Lattice gas on the Shastry–Sutherland lattice, with V₁, V₂, V₃, V₅ and V₆

The infinite Shastry–Sutherland lattice has sites (1,−2), (−2,−1), (2,1), (−1,2), repeated with periods (6,0) and (0,6), with metric R² = x² + y². Each site has an occupation n = 0 or 1, and H = Σ V nᵢnⱼ, counting each pair once, with couplings labelled by symmetry class.

class | R² | example | pairs per site
1 | 8 | (4,−1) to (2,1) | 1/2
2 | 10 | (2,1) to (−1,2) | 2
3 | 20 | (−2,−1) to (2,1) | 1
5 | 34 | (1,−2) to (−4,1) | 2
6 | 36 | (−4,1) to (2,1) | 2

Bound the least energy per site E₀ at each density θ from 0 to 1/2, for (V₁, V₂, V₃, V₅, V₆) = (−6, 4, 5, 6, 3), (6, 4, 2, 2, 1) and (5, 4, 3, 3, 1).

With spatial averages θ = ⟨n⟩ and P = ⟨nᵢnⱼ⟩, the energy per site is E = (1/2)V₁P₁ + 2V₂P₂ + V₃P₃ + 2V₅P₅ + 2V₆P₆. An inequality that holds in every state of a small cluster can be averaged over all the cluster's symmetry images. That makes it a linear constraint on these moments in any configuration, periodic or not. Below, a, b, c, … are the values on a cluster's sites, in order, and brackets give the classes of their pairs. Coexisting domains of two structures attain the chord between their points (θ, E). Kanamori's method proves a chord to be E₀ by writing E minus the chord as a sum of nonnegative terms.

For (−6, 4, 5, 6, 3), E = −3P₁ + 8P₂ + 5P₃ + 12P₅ + 6P₆. A search of periodic cells suggests these structures, with moments (θ, P₁, P₂, P₃, P₅, P₆):
I: the empty lattice; (0, 0, 0, 0, 0, 0); E = 0
II: particles only where x + y ≡ 1, 5 mod 12 (8-site cell); (1/4, 1/4, 0, 0, 0, 0); E = −3/4
III: particles only where x − y ≡ 1, 5, 11, 15, 19 mod 24 (16-site cell); (3/8, 1/4, 1/8, 0, 0, 1/8); E = 1
IV: particles only where x − y ≡ 1 mod 4 (8-site cell); (1/2, 1/2, 1/4, 0, 1/4, 0); E = 7/2

On the triangle a (4,−1), b (2,1), c (−1,2) [ab in class 1; bc in 2; ac in 5], the integer N = a−b+c has ⟨N⟩ = θ and ⟨N²⟩ = 3θ − 2P₁ − 2P₂ + 2P₅, so N(N−1) ≥ 0 gives L₁ = θ − P₁ − P₂ + P₅ ≥ 0.
Chord I–II is exact, as E + 3θ = 3L₁ + 11P₂ + 5P₃ + 9P₅ + 6P₆ ≥ 0.
On the triangle a (1,−2), b (−1,2), c (1,4) [bc in 1; ab in 3; ac in 6], (a+b−c)(a+b−c−1) ≥ 0 gives L₂ = θ − P₁ + P₃ − P₆ ≥ 0.
On a (1,−2), b (−4,1), c (2,1), d (1,4) [ac, cd in 2; ab, bd in 5; ad, bc in 6], N = a+b+c+d has ⟨N⟩ = 4θ and ⟨N²⟩ = 4θ + 4P₂ + 4P₅ + 4P₆, so (N−1)(N−2) ≥ 0 gives L₃ = 1 − 4θ + 2P₂ + 2P₅ + 2P₆ ≥ 0.
Chord II–III is exact, as E − (14θ − 17/4) = (1/2)L₁ + (5/2)L₂ + (17/4)L₃ + (5/2)P₃ + 3P₅ ≥ 0.
On (−2,−1), (2,1), (1,4) [bc in 2; ab in 3; ac in 5], (a+b+c−1)(a+b+c−2) ≥ 0 gives L₄ = 1 − 3θ + P₂ + P₃ + P₅ ≥ 0.
Chord III–IV is exact, as E − (20θ − 13/2) = 2L₁ + L₂ + (7/2)L₃ + 3L₄ + P₃ ≥ 0.

So at chemical potential μ the ground state has θ = 1/4 for −3 < μ < 14 and θ = 3/8 for 14 < μ < 20. A linear program at fixed θ also bounds E₀, starting from the range that the one-site moment leaves each term alone (Fréchet's inequalities). The table gives its bound at the θ of II, III and IV as larger clusters are admitted, and the worst gap there, relative to the 7/2 by which IV beats a random arrangement with the same θ, which has E = 7.

θ | 1/4 | 3/8 | 1/2 | gap
each term alone (Fréchet) | −3/4 | −9/8 | −3/2 | 143%
plus L on ≤ 3 sites | −3/4 | −1/2 | 1 | 71%
plus L on ≤ 4 sites | −3/4 | 1 | 7/2 | 0

For (6, 4, 2, 2, 1), E = 3P₁ + 8P₂ + 2P₃ + 4P₅ + 2P₆. The candidates are:
I: θ = 0, E = 0
V: particles only where x − y ≡ 1, 2 mod 9 (12-site cell); (1/6, 0, 0, 0, 0, 0); E = 0
VI: particles only where x − y ≡ 2 mod 3 (4-site cell); (1/4, 0, 0, 0, 0, 1/4); E = 1/2
VII: particles only where x − y ≡ 1, 2, 4, 5 mod 9 (12-site cell); (1/3, 1/6, 0, 1/6, 0, 1/6); E = 7/6
VIII: particles only where x ≡ 0 mod 2 (4-site cell); (1/2, 1/2, 0, 1/2, 0, 1/2); E = 7/2

Chord I–V is exact, as E = 3P₁ + 8P₂ + 2P₃ + 4P₅ + 2P₆ ≥ 0.
On a (1,−2), b (−2,−1), c (−4,1), d (2,1), e (−1,2), f (1,4) [bc, ef in 1; ab, ad, be, ce, de, df in 2; ae, bd in 3; ac, bf, cf in 5; af, cd in 6], N = a+b+c+d+e+f has ⟨N⟩ = 6θ and ⟨N²⟩ = 6θ + 4P₁ + 12P₂ + 4P₃ + 6P₅ + 4P₆, so (N−1)(N−2) ≥ 0 gives L₅ = 1 − 6θ + 2P₁ + 6P₂ + 2P₃ + 3P₅ + 2P₆ ≥ 0.
Chord V–VI is exact, as E − (6θ − 1) = L₅ + P₁ + 2P₂ + P₅ ≥ 0.
On a (4,−1), b (2,1), c (−1,2), d (1,4) [ab, cd in 1; bc, bd in 2; ac, ad in 5], N = a+b+c+d has ⟨N⟩ = 4θ and ⟨N²⟩ = 4θ + 4P₁ + 4P₂ + 4P₅, so (N−1)(N−2) ≥ 0 gives L₆ = 1 − 4θ + 2P₁ + 2P₂ + 2P₅ ≥ 0.
Chord VI–VII is exact, as E − (8θ − 3/2) = L₅ + (1/2)L₆ + P₂ ≥ 0.
On the sites of L₅, N = a+b+c+d+e+f has ⟨N⟩ = 6θ and ⟨N²⟩ = 6θ + 4P₁ + 12P₂ + 4P₃ + 6P₅ + 4P₆, so (N−2)(N−3) ≥ 0 gives L₇ = 3 − 12θ + 2P₁ + 6P₂ + 2P₃ + 3P₅ + 2P₆ ≥ 0.
Chord VII–VIII is exact, as E − (14θ − 7/2) = (1/2)L₆ + L₇ + P₂ ≥ 0.
So θ = 1/6 for 0 < μ < 6, θ = 1/4 for 6 < μ < 8 and θ = 1/3 for 8 < μ < 14. At θ = 1/2 the linear program's bound, with Fréchet's inequalities always kept, drops from 7/2 to 10/3 without L₆ and 5/2 without L₇. No other single L matters there.

For (5, 4, 3, 3, 1), E = (5/2)P₁ + 8P₂ + 3P₃ + 6P₅ + 2P₆. The candidates are:
I: θ = 0, E = 0
V: θ = 1/6, E = 0
VI: θ = 1/4, E = 1/2
VII: θ = 1/3, E = 5/4
IX: particles only where y ≡ 1, 2, 8, 10 mod 15 (20-site cell); (2/5, 1/5, 1/10, 1/10, 0, 3/10); E = 11/5
VIII: θ = 1/2, E = 15/4

Chord I–V is exact, as E = (5/2)P₁ + 8P₂ + 3P₃ + 6P₅ + 2P₆ ≥ 0.
Chord V–VI is exact, as E − (6θ − 1) = L₅ + (1/2)P₁ + 2P₂ + P₃ + 3P₅ ≥ 0.
On the square a (1,−2), b (−2,−1), c (2,1), d (−1,2) [ab, ac, bd, cd in 2; ad, bc in 3], N = a+b+c+d has ⟨N⟩ = 4θ and ⟨N²⟩ = 4θ + 8P₂ + 4P₃, so (N−1)(N−2) ≥ 0 gives L₈ = 1 − 4θ + 4P₂ + 2P₃ ≥ 0.
On a (−2,−1), b (4,−1), c (2,1), d (−1,2), e (1,4) [bc, de in 1; ad, cd, ce in 2; ac in 3; ae, bd, be in 5; ab in 6], N = a+b+c+d+e has ⟨N⟩ = 5θ and ⟨N²⟩ = 5θ + 4P₁ + 6P₂ + 2P₃ + 6P₅ + 2P₆, so (N−1)(N−2) ≥ 0 gives L₉ = 1 − 5θ + 2P₁ + 3P₂ + P₃ + 3P₅ + P₆ ≥ 0.
Chord VI–VII is exact, as E − (9θ − 7/4) = (3/4)L₅ + (1/2)L₈ + (1/2)L₉ + (9/4)P₅ ≥ 0.
On a (1,−2), b (−2,−1), c (4,−1), d (−4,1), e (2,1), f (−1,2), g (5,2), k (1,4), l (−2,5), m (4,5), o (2,7), add these lines, whose means follow the arrows:
  −l − 2(d + o) − 3(b + m) − 4(a + c + e + g) − 7(f + k) → −41θ
  4fk + 2ce + bd + mo → 8P₁
  2(ab + ae + bf + ef + eg + ek + gm + km) + ac + cg + df + fl + kl + ko → 22P₂
  2(af + gk) + be + dl + em + lo → 8P₃
  3(cf + ck) + 2(ad + bk + dk + fm + fo + go) → 18P₅
  2(ak + fg) + bc + cm → 6P₆
  ag − el → 0, in a further class 4, with R² = 32
Over 2¹¹ states the least sum is −10, so L₁₀ = 10 − 41θ + 8P₁ + 22P₂ + 8P₃ + 18P₅ + 6P₆ ≥ 0.
Chord VII–IX is exact, as E − ((57/4)θ − 7/2) = (1/4)L₇ + (1/4)L₈ + (1/4)L₁₀ + (3/4)P₅ ≥ 0.
Chord IX–VIII is exact, as E − ((31/2)θ − 4) = (1/2)L₄ + (1/4)L₆ + L₇ + (1/4)L₈ + 2P₅ ≥ 0.
So θ = 1/6 for 0 < μ < 6, θ = 1/4 for 6 < μ < 9, θ = 1/3 for 9 < μ < 57/4 and θ = 2/5 for 57/4 < μ < 31/2. At θ = 1/2 the linear program's bound drops from 15/4 to 29/8 without L₇. No other single L matters there.

The searches whose results were kept took 0.4 s, with candidate clusters and inequalities already listed.